Two-sided bounds for a Dirac particle in the cut-off Coulomb potential

In the continuum in three dimensions (ħ = c = 1, unit mass), the radial Dirac equations are G′ + κG/r = (1 + E − V)F and F′ − κF/r = (1 − E + V)G, with V = −2/(r + 1). Bound the lowest level above −1 for κ = −1 (1s1/2), κ = −2 (2p3/2) and κ = 1 (2p1/2). Errors are relative to the binding energy 1 − E.

Bounds are rounded outwards (lower ones down, upper ones up). Errors come from the printed numbers.

Eliminating F shows that Q = ∫[(G′ + κG/r)²/(1 + E − V) + (1 − E + V)G²] dr vanishes on an eigenfunction. Its denominator is positive for E > −1, as V ≤ 0. Completing the square with any guess y(r) for −F/G gives Q ≥ ∫(1 + y²)(L − E)G² dr, where L = V + (1 − y² + y′ − 2κy/r)/(1 + y²). So E ≥ inf L. Since Q falls as E rises, any G with Q < 0 at a trial energy under 1 puts a level below it (Talman's minimax). Averages are taken in G². From a simple start, and with coefficients from convex optimization, each step adds the term that does best and can be rounded and proved in interval arithmetic, with near ties going to the shorter formula. A few of the others, picked by rank, are compared with it, using unrounded and uncertified optima. The tables give L at a few radii, the lower bound's error, and the time to round and prove it. Errors are measured from the middle of a validated node count's interval.

Take κ = −1 (1s1/2).
1. With y = 0.35, L = V + (0.8775 + 0.7/r)/1.1225 ≥ 0.391, tightest at r ≈ 1.3.
2. Adding r/√(4 + r²) removes 91% of the error. That gain would be 99.9% as large with 1/(1 + r) and 54% with e^(−0.2r). With y = 0.11 + 0.348r/√(4 + r²), y′ + 2y/r = 0.22/r + 0.696(6 + r²)/(4 + r²)^(3/2) and L ≥ 0.4777, tightest at r ≈ 0.75 and 2.4.
3. Adding r/(1 + r) removes 63% of the error. That gain would be 78% as large with r e^(−2r) and 26% with r/√(1 + r²). With y = 0.009 + 0.1r/√(4 + r²) + 0.404r/(1 + r), y′ + 2y/r = 0.018/r + 0.2(6 + r²)/(4 + r²)^(3/2) + 0.404(3 + 2r)/(1 + r)² and L ≥ 0.483, tightest at r ≈ 2.0.
4. Adding r/√(25 + r²) removes 98% of the error. That gain would be 98% as large with r/(2 + r) and 61% with r/(0.5 + r). With y = 0.0013 + 0.0236r/√(4 + r²) + 0.45832r/(1 + r) + 0.07494r/√(25 + r²), y′ + 2y/r = 0.0026/r + 0.0472(6 + r²)/(4 + r²)^(3/2) + 0.45832(3 + 2r)/(1 + r)² + 0.07494(75 + 2r²)/(25 + r²)^(3/2) and L ≥ 0.486012, tightest at r ≈ 0.36, 1.3 and 3.0.
A node count gives 0.4860610 < E < 0.4860611.
step | L(0.3) | L(0.97) | L(1.8) | L(3.1) | L(5) | error | time
1 | 1.322 | 0.409 | 0.414 | 0.495 | 0.573 | 18% | 10 ms
2 | 0.6247 | 0.4803 | 0.4802 | 0.4808 | 0.5041 | 1.6% | 80 ms
3 | 0.4879 | 0.4857 | 0.4832 | 0.4876 | 0.5028 | 0.60% | 0.1 s
4 | 0.486052 | 0.486023 | 0.486022 | 0.486012 | 0.486577 | 0.0095% | 0.3 s
G = r e^(−0.72r) has ⟨V⟩ ≈ −0.745273 and ⟨0.72²/(1.4901 − V)⟩ ≈ 0.235294, whose sum is below −0.5099, so E ≤ 0.4901 (0.79%). G = r e^(−0.857√(r² + 1)) has ⟨V⟩ ≈ −0.7548559 and ⟨(0.857r/√(1 + r²))²/(1.48633 − V)⟩ ≈ 0.2411839, whose sum is below −0.51367, so E ≤ 0.48633 (0.052%). The Schrödinger equation gives about 0.5000, rest mass included, which these bounds exclude even without the node count.

Take κ = −2 (2p3/2).
1. With y = 0.3, L = V + (0.91 + 1.2/r)/1.09 ≥ 0.701, tightest at r ≈ 2.9.
2. Adding e^(−0.5r) removes 93% of the error. That gain would be 98% as large with r/(1 + r²). With y = 0.333 − 0.232e^(−0.5r), y′ + 4y/r = 1.332/r + 0.116(r − 8)e^(−0.5r)/r and L ≥ 0.724, tightest at r ≈ 4.2.
3. Adding r/(25 + r²) removes 56% of the error. That gain would be 96% as large with r/(1 + r). With y = 0.395 − 0.3e^(−0.5r) − 0.52r/(25 + r²), y′ + 4y/r = 1.58/r + 0.15(r − 8)e^(−0.5r)/r − 0.52(125 + 3r²)/(25 + r²)² and L ≥ 0.725, tightest at r ≈ 2.0 and 5.5.
A node count gives 0.72579341 < E < 0.72579342.
step | L(1) | L(2.3) | L(3.7) | L(5.6) | L(9) | error | time
1 | 0.936 | 0.707 | 0.707 | 0.728 | 0.757 | 9.0% | 10 ms
2 | 0.7383 | 0.7250 | 0.7243 | 0.7255 | 0.7367 | 0.65% | 70 ms
3 | 0.7425 | 0.72513 | 0.72527 | 0.72501 | 0.72610 | 0.29% | 0.1 s
G = r² e^(−0.63r) has ⟨V⟩ ≈ −0.4565431 and ⟨0.63²/(1.72631 − V)⟩ ≈ 0.1828512, whose sum is below −0.27369, so E ≤ 0.72631 (0.19%). G = r^2.21 e^(−0.695r) has ⟨V⟩ ≈ −0.458152083 and ⟨(0.21/r − 0.695)²/(1.725799 − V)⟩ ≈ 0.183950188, whose sum is below −0.274201, so E ≤ 0.725799 (0.0020%).

Take κ = 1 (2p1/2).
1. With y = −0.82/r + 0.15, y′ − 2y/r = 2.46/r² − 0.3/r and L ≥ 0.632, tightest at r ≈ 2.4.
2. Adding r/(2 + r) removes 98% of the error. That gain would be 97% as large with 1/(1 + r). With y = −0.8118/r − 0.276 + 0.6994r/(2 + r), y′ − 2y/r = 2.4354/r² + 0.552/r − 1.3988(1 + r)/(2 + r)² and L ≥ 0.6951, tightest at r ≈ 2.2 and 14.
3. Adding r/√(1 + r²) removes 97% of the error. That gain would be 98% as large with r/(0.1 + r). With y = −0.8116/r − 0.3103 + 0.69228r/(2 + r) + 0.039213r/√(1 + r²), y′ − 2y/r = 2.4348/r² + 0.6206/r − 1.38456(1 + r)/(2 + r)² − 0.039213(1 + 2r²)/(1 + r²)^(3/2) and L ≥ 0.69617, tightest at r ≈ 0.91, 2.1 and 4.6.
A node count gives 0.69619884 < E < 0.69619885.
step | L(0.7) | L(1.8) | L(3.1) | L(5) | L(8) | error | time
1 | 1.050 | 0.657 | 0.643 | 0.705 | 0.774 | 21% | 70 ms
2 | 0.7117 | 0.6955 | 0.6954 | 0.6956 | 0.6954 | 0.36% | 0.2 s
3 | 0.696318 | 0.696178 | 0.696179 | 0.696172 | 0.696292 | 0.0095% | 0.3 s
G = r² e^(−0.72r) has ⟨V⟩ ≈ −0.50318318 and ⟨(3/r − 0.72)²/(1.696263 − V)⟩ ≈ 0.19944514, whose sum is below −0.303737, so E ≤ 0.696263 (0.021%). G = r^2.06 e^(−0.736r) has ⟨V⟩ ≈ −0.501214035 and ⟨(3.06/r − 0.736)²/(1.696202 − V)⟩ ≈ 0.197415453, whose sum is below −0.303798, so E ≤ 0.696202 (0.0010%).

Without the node counts, the best bounds above put E(−2) − E(−1) between 0.2386 and 0.2398, and E(1) − E(−2) between −0.02963 and −0.02879, which fixes the sign of this spin–orbit splitting.